Exactly solvable pieces for the spin-5/2 Heisenberg model on a four-coordinated hexagonal net, J = (1/2, 1/3, 1)

Spins 5/2 sit on an infinite four-coordinated hexagonal net. Its 3D cell has twelve sites (A1 to A12), and A5(1,0,0) is A5 shifted by (1,0,0) cells. Each cell's 24 bonds form three symmetry classes:
class 1, J₁ = 1/2: A1–A5(1,0,0), A2–A10(1,1,0), A3–A6(0,−1,0), A4–A8(−1,−1,1), A7–A9(0,1,0), A11–A12(−1,0,1) (making dimers)
class 2, J₂ = 1/3: A1–A2, A1–A3, A2–A7, A3–A4, A4–A11, A5–A6, A5–A10, A6–A8(0,0,1), A7–A11(0,0,−1), A8–A12, A9–A10, A9–A12 (making chains)
class 3, J₃ = 1: A1–A9, A2–A12, A3–A10, A4–A5, A6–A11, A7–A8 (making dimers)
H = Σ J Sᵢ·Sⱼ counts each bond once, with ħ = 1. Bound the ground-state energy per site, e.

Decimal bounds are rounded outwards (lower ones down, upper ones up). Gaps and percentages come from the printed numbers.

Let cₖ be the mean of ⟨S·S⟩ over class k. The classes have 1/2, 1 and 1/2 bonds per site, so e = (1/4)c₁ + (1/3)c₂ + (1/2)c₃. An operator inequality on a small piece, averaged over its symmetry copies, constrains c₁, c₂ and c₃ in any state. Minimizing e under such constraints gives a lower bound. A piece's sites are numbered as listed, and a sum of spins shares its letter with its quantum number.

Single bonds allow −35/4 ≤ c₁, c₂, c₃ ≤ 25/4, so e ≥ −455/48, with the optimum c = (−35/4, −35/4, −35/4).

Stars.
(a) On the two-arm star {A1, A9, A5(1,0,0)}, K = S₂+S₃ and T = S₁+K give S₁·K = (1/2)T(T+1) − (1/2)K(K+1) − 35/8, with minimum −15 at (K, T) = (5, 5/2) (next −25/2 at (4, 3/2), then −23/2 at (5, 7/2)). Its bonds 1–3 (class 1) and 1–2 (class 3) give c₁ + c₃ ≥ −15, which the last optimum's −35/2 violates.
(b) The two-arm star {A1, A2, A9} has the levels of (a). Its bonds 1–2 (class 2) and 1–3 (class 3) give c₂ + c₃ ≥ −15, which the last optimum's −35/2 violates.
(c) On the three-arm star {A1, A2, A3, A9}, K = S₂+S₃+S₄ and T = S₁+K give S₁·K = (1/2)T(T+1) − (1/2)K(K+1) − 35/8, with minimum −85/4 at (K, T) = (15/2, 5) (next −75/4 at (13/2, 4), then −65/4 at (11/2, 3)). Its bonds 1–2, 1–3 (class 2) and 1–4 (class 3) give 2c₂ + c₃ ≥ −85/4, which the last optimum's −105/4 violates.
By (a), (b) and (c), e = (1/4)(c₁ + c₃) + (1/6)(c₂ + c₃) + (1/12)(2c₂ + c₃) ≥ −15/4 − 5/2 − 85/48 = −385/48, now at c = (−25/4, −25/4, −35/4).

Complete multipartite pieces.
(d) On the square {A1, A10, A3, A9} (opposite corners first), K = S₁+S₂, L = S₃+S₄ and T = K+L give K·L = (1/2)T(T+1) − (1/2)L(L+1) − (1/2)K(K+1), with minimum −30 at (K, L, T) = (5, 5, 0) (next −29 at (5, 5, 1)). Its bonds 1–3, 2–4 (class 2) and 1–4, 2–3 (class 3) give 2c₂ + 2c₃ ≥ −30, which the last optimum's −30 just meets.
They gain nothing, as c = (−25/4, −25/4, −35/4) still satisfies the one inequality kept for these pieces.

Trial states give upper bounds.
Put A2, A3, A5, A8, A9 and A11 down and A1, A4, A6, A7, A10 and A12 up in every cell. Then 6 of 6, 12 of 12 and 6 of 6 bonds are antiparallel, so c = (−25/4, −25/4, −25/4) and e ≤ −325/48 < −6.7708.
On each antiparallel bond, with i up and j down, now apply exp(−2iθ SˣᵢSʸⱼ), and write s = sin θ, u = cos θ. These gates commute, and a partner of spin S shortens a site's mean spin by u^(2S). Summing 2S over a site's partners gives m = 20. With g = uᵐ⁻¹, a gated bond's ⟨S·S⟩ is multiplied by gᵢgⱼ + s(gᵢ + gⱼ):
  c₁ = −(25/4)u³⁸ − (25/2)su¹⁹
  c₂ = −(25/4)u³⁸ − (25/2)su¹⁹
  c₃ = −(25/4)u³⁸ − (25/2)su¹⁹
At s = 0.05, c ≈ (−6.5700, −6.5700, −6.5700) and e ≤ −7.1175.

Each row keeps the pieces above it, except in the last column. Gaps run from the exact fractions above to the −7.1175 of the gated state, relative to its magnitude.
pieces added | inequalities kept for these pieces (the strongest for each left side) | e ≥ | gap | e ≥ from these and single bonds
single bonds | 6 | −9.4792 | 33% | −9.4792
stars | 8 | −8.0209 | 13% | −8.0209
complete multipartite pieces | 1 | −8.0209 | 13% | −8.6459
The last column also rests on:
  for complete multipartite pieces, e = (1/4)c₁ + (1/6)c₃ + (1/6)(2c₂ + 2c₃) ≥ −35/16 − 35/24 − 5 = −415/48
Of the inequalities kept in all rows together, five aren't printed above, as no bound in the table needs them.

So −8.0209 ≤ e ≤ −7.1175. The gated state leaves slack 1.8600 in (a), 1.8600 in (b) and 1.5400 in (c). Multiplied by 1/4, 1/6 and 1/12, that is 51.5%, 34.3% and 14.2% of the gap of 0.9034. With e ≤ −7.1175, the inequalities above force c₁ ≤ −2.636; −8.543 ≤ c₂ ≤ −3.540; c₃ ≤ −4.165.

Varying J₂ alone also uses:
  2c₂ ≥ −15, from equal weights on the two-arm star {A1, A2, A3}
  c₁ + 2c₂ + c₃ ≥ −55/2, from equal weights on the four-arm star {A1, A2, A3, A9, A5(1,0,0)}
The bound is then a broken line:
J₂ | optimal c | e ≥
0 to 1 | (−25/4, −25/4, −35/4) | −95/16 − (25/4)J₂
1 to 2 | (−25/4, −15/2, −25/4) | −75/16 − (15/2)J₂